The lowest δ level of charges 6 and −1 at R = 1.1, by local energies

In atomic units and in the 3D continuum, one electron has h = −∇²/2 − 6/r₁ + 1/r₂, with the two centres fixed 1.1 apart. Bound its lowest energy E with angular momentum 2 about the axis.

Final and intermediate bounds are rounded outwards (lower ones down, upper ones up), with their coefficients and those of P rounded in the safe direction. Gaps come from the printed bounds.

1. One centre. Dropping 1/r₂ leaves an atom, whose lowest level here has n = 3: E ≥ −6²/18 = −2.

2. Separation. Put ξ = (r₁ + r₂)/1.1, η = (r₂ − r₁)/1.1, x = (1 − η)/2 and ψ = ρ²e^(2iφ)·(ξ + c)^σ·e^(βη − pξ)P(x), with σ = 5.5/(2p) − 3. Then hψ/ψ + 2p²/1.1² = (GP/P − f)/(2r₁r₂), where y = 1/(ξ + c),
f = σ[2pc + σ + 5 − 2(p(c² − 1) + c(σ + 2))y + (σ − 1)(c² − 1)y²] and GP = x(1 − x)(4(p² − β²)P + 4βP′ − P″) + (1 − 2x)((6β − 7.7)P − 3P′).
By Barta's inequality, P > 0 and GP ≥ P·max f prove that h, at angular momentum 2, is at least −2p²/R², with R the distance between the centres. P comes from the power series, and a polynomial is nonnegative on [0, 1] if its coefficients' running sums are. Here ρ and φ are cylindrical coordinates.
At p = 0.99, σ = 5.5/1.98 − 3 ≈ −0.22222, and c = 0.5 gives f ≤ −1.281 + 0.066y − 0.203y² ≤ −1.275 for 0 < y ≤ 1/1.5.
With β = 1.1, P = 1 has GP + 1.275P = 0.175 + 1.2804x + 0.9196x², with running sums 0.175, 1.4554, 2.375.
So E ≥ −2·0.99²/1.1² = −1.62.
At p = 0.957, σ = 5.5/1.914 − 3 ≈ −0.12644, and c = 0.5 gives f ≤ −0.7371 + 0.0554y − 0.1068y² ≤ −0.7299 for 0 < y ≤ 1/1.5.
With β = 1, P = 1 − 0.33x has GP + 0.7299P = 0.0199 + 0.083529x + 0.64568332x² − 0.11107932x³, with running sums 0.0199, 0.103429, 0.74911232, 0.638033.
So E ≥ −2·0.957²/1.1² = −1.5138.
At p = 0.9489, σ = 5.5/1.8978 − 3 ≈ −0.10191, and c = 0.5 gives f ≤ −0.59585 + 0.04838y − 0.08421y² ≤ −0.58890 for 0 < y ≤ 1/1.5.
With β = 1, P = 1 − 0.3704x − 0.0364x² has GP + 0.58890P = 0.0001 + 0.00039628x + 0.007789951264x² + 0.03438937656x³ − 0.014500127824x⁴, with running sums 0.0001, 0.00049628, 0.008286231264, 0.042675607824, 0.02817548.
So E ≥ −2·0.9489²/1.1² ≥ −1.48829.

3. A trial state. Take ρ²e^(2iφ)·e^(−0.97ξ)Y with Y = 1 + 1.3η + 0.7η². The volume element is (ξ² − η²)dξ dη. So for charges Z₁ and Z₂ and a decay rate w in ξ, ⟨h⟩ = 2⟨w²(ξ² − 1) + (1 − η²)Y′²/Y² − R(Z₁ + Z₂)ξ − R(Z₁ − Z₂)η⟩/(R²⟨ξ² − η²⟩), with separate averages over ξ and η. The prefactor is harmonic, so it only changes the weights. The weight (ξ² − 1)²e^(−1.94ξ) on ξ > 1 gives ⟨ξ⟩ ≈ 3.030576 and ⟨ξ²⟩ ≈ 10.37292. Also
Y² = 1 + 2.6η + 3.09η² + 1.82η³ + 0.49η⁴ and (1 − η²)Y′² = 1.69 + 3.64η + 0.27η² − 3.64η³ − 1.96η⁴.
The weight (1 − η²)²Y² has mean 6152/7875 on |η| < 1, and gives ⟨η⟩ = 481/1538, ⟨η²⟩ = 1736/8459 and ⟨(1 − η²)Y′²/Y²⟩ = 1717/1538. So
⟨h⟩ ≈ 2(0.97²·9.37292 + 1.116385 − 5.5·3.030576 − 7.7·0.3127438)/(1.1²(10.37292 − 0.2052252)), and ⟨h⟩ ≤ −1.48597.

Result: −1.48829 ≤ E ≤ −1.48597. Relative to the trial state's total binding, 1.48597, the gaps are 34.6% (one centre), 9.0% (P of degree 0), 1.9% (P of degree 1) and 0.16% (P of degree 2). Numerical separation gives −1.48751 (uncertified), 0.00078 above the lower bound and 0.00154 below the upper. At p = 0.9489, the best functions of ξ and η would have max f ≈ −0.589649 and min GP/P ≈ −0.584941 (uncertified), where the proof has −0.58890 for both.
With the centres' own energy −6/1.1, the total lies between −6.94284 and −6.94051, at least 4.94051 below the separated limit −2.

Second case. One electron has h = −∇²/2 − 6/r₁ + 1/r₂, with the two centres fixed 2.8 apart.

1. One centre. As in the last case.

2. Separation. Put ξ = (r₁ + r₂)/2.8, η = (r₂ − r₁)/2.8, x = (1 − η)/2 and ψ = ρ²e^(2iφ)·(ξ + c)^σ·e^(βη − pξ)P(x), with σ = 14/(2p) − 3. Then hψ/ψ + 2p²/2.8² = (GP/P − f)/(2r₁r₂), where y = 1/(ξ + c),
f = σ[2pc + σ + 5 − 2(p(c² − 1) + c(σ + 2))y + (σ − 1)(c² − 1)y²] and GP = x(1 − x)(4(p² − β²)P + 4βP′ − P″) + (1 − 2x)((6β − 19.6)P − 3P′).
At p = 2.64, σ = 14/5.28 − 3 ≈ −0.34848, and c = 0.78 gives f ≤ −3.056 + 0.178y − 0.184y² ≤ −3.012 for 0 < y ≤ 1/1.78.
With β = 2.8, P = 1 has GP + 3.012P = 0.212 + 2.1184x + 3.4816x², with running sums 0.212, 2.3304, 5.812.
So E ≥ −2·2.64²/2.8² = −2178/1225 ≥ −1.77796.
At p = 2.582, σ = 14/5.164 − 3 ≈ −0.28892, and c = 0.76 gives f ≤ −2.4950 + 0.1213y − 0.1573y² ≤ −2.4716 for 0 < y ≤ 1/1.76.
With β = 2.6, P = 1 − 0.51x has GP + 2.4716P = 0.0016 + 0.04238x + 1.78738704x² − 0.19028304x³, with running sums 0.0016, 0.04398, 1.83136704, 1.641084.
So E ≥ −2·2.582²/2.8² ≥ −1.70070.
At p = 2.573, σ = 14/5.146 − 3 ≈ −0.27944, and c = 0.76 gives f ≤ −2.4119 + 0.1234y − 0.1510y² ≤ −2.3866 for 0 < y ≤ 1/1.76.
With β = 2.5, P = 1 − 0.738x + 0.063x² has GP + 2.3866P = 0.0006 + 0.0028052x + 0.018428592x² + 0.506134116x³ − 0.093322908x⁴, with running sums 0.0006, 0.0034052, 0.021833792, 0.527967908, 0.434645.
So E ≥ −2·2.573²/2.8² ≥ −1.68886.

3. A trial state. Take ρ²e^(2iφ)·e^(−2.7ξ)Y with Y = 1 + 2.8η + 4η² + 5.5η³ + 4η⁴. The weight (ξ² − 1)²e^(−5.4ξ) on ξ > 1 gives ⟨ξ⟩ = 17851/10881 and ⟨ξ²⟩ ≈ 2.822851. Also
Y² = 1 + 5.6η + 15.84η² + 33.4η³ + 54.8η⁴ + 66.4η⁵ + 62.25η⁶ + 44η⁷ + 16η⁸ and (1 − η²)Y′² = 7.84 + 44.8η + 148.56η² + 308.8η³ + 371.85η⁴ + 174.4η⁵ − 272.25η⁶ − 528η⁷ − 256η⁸.
The weight (1 − η²)²Y² has mean about 3.9500073 on |η| < 1, and gives ⟨η⟩ ≈ 0.5860615, ⟨η²⟩ ≈ 0.3943557 and ⟨(1 − η²)Y′²/Y²⟩ ≈ 5.116407. So
⟨h⟩ ≈ 2(2.7²·1.822851 + 5.116407 − 14·1.640566 − 19.6·0.5860615)/(2.8²(2.822851 − 0.3943557)), and ⟨h⟩ ≤ −1.68594.

Result: −1.68886 ≤ E ≤ −1.68594. Relative to the trial state's total binding, 1.68594, the gaps are 18.6% (one centre), 5.5% (P of degree 0), 0.88% (P of degree 1) and 0.17% (P of degree 2). Numerical separation gives −1.68728 (uncertified). At p = 2.573, the best functions of ξ and η would have max f ≈ −2.38735 and min GP/P ≈ −2.37219 (uncertified), where the proof has −2.3866 for both.
With the centres' own energy −6/2.8, the total lies between −3.83172 and −3.82879, at least 1.82879 below the separated limit −2.